Uncertainty principles compared for a quadratic-plus-cubic potential in two dimensions

(a) A particle in two dimensions has H = −∇² + V with V = r³/2 + r²/2 (ħ²/2m = 1). E₀ is its lowest energy. Find which inequalities for the kinetic energy T bound E₀, and how well.
(b) E₀ is its lowest energy with angular momentum ℓ = 1. The rest is as in (a).
(c) E₀ is its lowest energy with angular momentum ℓ = 2. The rest is as in (a).

Bounds are rounded outwards (lower ones down, upper ones up). Gaps and percentages come from the rounded numbers as printed.

(a) The ground state has no node, so work among radial states. Here ∇²ψ = ψ″ + ψ′/r, with weight r.

The radial field r^q has divergence (q + 1)r^(q − 1), so Cauchy–Schwarz gives 4T⟨r^(2q)⟩ ≥ (q + 1)²⟨r^(q − 1)⟩². The power means ⟨r^k⟩^(1/k) grow with k.

Hardy, q = −1. T ≥ 0, so H ≥ U = r³/2 + r²/2, and
  U = r³/2 + r²/2 ≥ 0
gives E₀ ≥ 0.

Coulomb, q = 0. With s = 1/⟨1/r⟩, T ≥ 1/(4s²), while ⟨r³⟩ ≥ s³ and ⟨r²⟩ ≥ s². So ⟨H⟩ ≥ F = s³/2 + s²/2 + 1/(4s²), and
  s²(F − 9/10) = s⁵/2 + s⁴/2 − 9s²/10 + 1/4 = s(s − 2/3)²(s²/2 + 7s/6 + 4/3) + (97/270)(s − 80/97)² + 59/10476 ≥ 0
gives E₀ ≥ 9/10 = 0.9.

Heisenberg, q = 1. With s = √⟨r²⟩, T ≥ 1/s², while ⟨r³⟩ ≥ s³ and ⟨r²⟩ = s². So ⟨H⟩ ≥ F = s³/2 + s²/2 + 1/s², and
  s²(F − 59/30) = s⁵/2 + s⁴/2 − 59s²/30 + 1 = (s − 19/20)²(s³/2 + 29s²/20 + 1843s/800 + 6611/6000) + 551s/38400 + 13429/2400000 ≥ 0
gives E₀ ≥ 59/30 > 1.9666.

Upper bound. The mean energy of any trial state is at least E₀. The state ψ = e^(−a²r²/2) has ⟨rⁿ⁺²⟩/⟨rⁿ⟩ = (n + 2)/(2a²) and ⟨r⟩ = √π/(2a), and kinetic energy a². So ⟨H⟩ = a² + 3√π/(8a³) + 1/(2a²), which has a minimum near a = 1.09, and a = 11/10 gives E₀ ≤ 121/100 + 375√π/1331 + 50/121 < 2.1226.

So 1.9666 ≤ E₀ ≤ 2.1226, a gap of 7.4% of the zero-point energy. Numerically (uncertified) E₀ ≈ 2.11862. On the same scale the lower bounds 0.0000, 0.9000 and 1.9666 miss it by 100%, 58% and 7.2%, and the upper by 0.19%.

(b) Writing ψ = re^(iθ)f(r) makes f a radial function in 4 dimensions, with ∇²f = f″ + 3f′/r and weight r³.

The radial field r^q has divergence (q + 3)r^(q − 1), so Cauchy–Schwarz gives 4T⟨r^(2q)⟩ ≥ (q + 3)²⟨r^(q − 1)⟩².

Hardy, q = −1. T ≥ ⟨1/r²⟩, so H ≥ U = r³/2 + r²/2 + 1/r², and
  r²(U − 31/16) = r⁵/2 + r⁴/2 − 31r²/16 + 1 = r(r − 1)²(r²/2 + 3r/2 + 5/2) + (25/16)(r − 4/5)² ≥ 0
gives E₀ ≥ 31/16 > 1.937.

Coulomb, q = 0. With s = 1/⟨1/r⟩, T ≥ 9/(4s²), while ⟨r³⟩ ≥ s³ and ⟨r²⟩ ≥ s². So ⟨H⟩ ≥ F = s³/2 + s²/2 + 9/(4s²), and
  s²(F − 49/16) = s⁵/2 + s⁴/2 − 49s²/16 + 9/4 = s(s − 7/6)²(s²/2 + 5s/3 + 77/24) + (931/432)(s − 77/76)² + 4967/131328 ≥ 0
gives E₀ ≥ 49/16 > 3.062.

Heisenberg, q = 1. With s = √⟨r²⟩, T ≥ 4/s², while ⟨r³⟩ ≥ s³ and ⟨r²⟩ = s². So ⟨H⟩ ≥ F = s³/2 + s²/2 + 4/s², and
  s²(F − 17/4) = s⁵/2 + s⁴/2 − 17s²/4 + 4 = s(s − 5/4)²(s²/2 + 7s/4 + 115/32) + 2(s − 2875/2048)² + 122983/2097152 ≥ 0
gives E₀ ≥ 17/4 = 4.25.

Upper bound. The state f = e^(−a²r²/2) has ⟨rⁿ⁺²⟩/⟨rⁿ⟩ = (n + 4)/(2a²) and ⟨r⟩ = 3√π/(4a), and kinetic energy 2a². So ⟨H⟩ = 2a² + 15√π/(16a³) + 1/a², which has a minimum near a = 1.13, and a = 9/8 gives E₀ ≤ 81/32 + 160√π/243 + 64/81 < 4.489.

So 4.250 ≤ E₀ ≤ 4.489, a gap of 5.3% of the height above the bottom of the well. Numerically (uncertified) E₀ ≈ 4.4827. On the same scale the lower bounds 1.937, 3.062 and 4.250 miss it by 57%, 32% and 5.2%, and the upper by 0.14%.

(c) Writing ψ = r²e^(2iθ)f(r) makes f a radial function in 6 dimensions, with ∇²f = f″ + 5f′/r and weight r⁵.

The radial field r^q has divergence (q + 5)r^(q − 1), so Cauchy–Schwarz gives 4T⟨r^(2q)⟩ ≥ (q + 5)²⟨r^(q − 1)⟩².

Hardy, q = −1. T ≥ 4⟨1/r²⟩, so H ≥ U = r³/2 + r²/2 + 4/r², and
  r²(U − 17/4) = r⁵/2 + r⁴/2 − 17r²/4 + 4 = r(r − 5/4)²(r²/2 + 7r/4 + 115/32) + 2(r − 2875/2048)² + 122983/2097152 ≥ 0
gives E₀ ≥ 17/4 = 4.25.

Coulomb, q = 0. With s = 1/⟨1/r⟩, T ≥ 25/(4s²), while ⟨r³⟩ ≥ s³ and ⟨r²⟩ ≥ s². So ⟨H⟩ ≥ F = s³/2 + s²/2 + 25/(4s²), and
  s²(F − 11/2) = s⁵/2 + s⁴/2 − 11s²/2 + 25/4 = (s − 7/5)²(s³/2 + 19s²/10 + 217s/50 + 607/250) + (1/2)(s − 427/250)² + 4061/125000 ≥ 0
gives E₀ ≥ 11/2 = 5.5.

Heisenberg, q = 1. With s = √⟨r²⟩, T ≥ 9/s², while ⟨r³⟩ ≥ s³ and ⟨r²⟩ = s². So ⟨H⟩ ≥ F = s³/2 + s²/2 + 9/s², and
  s²(F − 27/4) = s⁵/2 + s⁴/2 − 27s²/4 + 9 = s(s − 3/2)²(s²/2 + 2s + 39/8) + (27/8)(s − 13/8)² + 45/512 ≥ 0
gives E₀ ≥ 27/4 = 6.75.

Upper bound. The state f = e^(−a²r²/2) has ⟨rⁿ⁺²⟩/⟨rⁿ⟩ = (n + 6)/(2a²) and ⟨r⟩ = 15√π/(16a), and kinetic energy 3a². So ⟨H⟩ = 3a² + 105√π/(64a³) + 3/(2a²), which has a minimum near a = 1.15, and a = 7/6 gives E₀ ≤ 49/12 + 405√π/392 + 54/49 < 7.017.

So 6.750 ≤ E₀ ≤ 7.017, a gap of 3.8% of the height above the bottom of the well. Numerically (uncertified) E₀ ≈ 7.0063. On the same scale the lower bounds 4.250, 5.500 and 6.750 miss it by 39%, 21% and 3.7%, and the upper by 0.15%.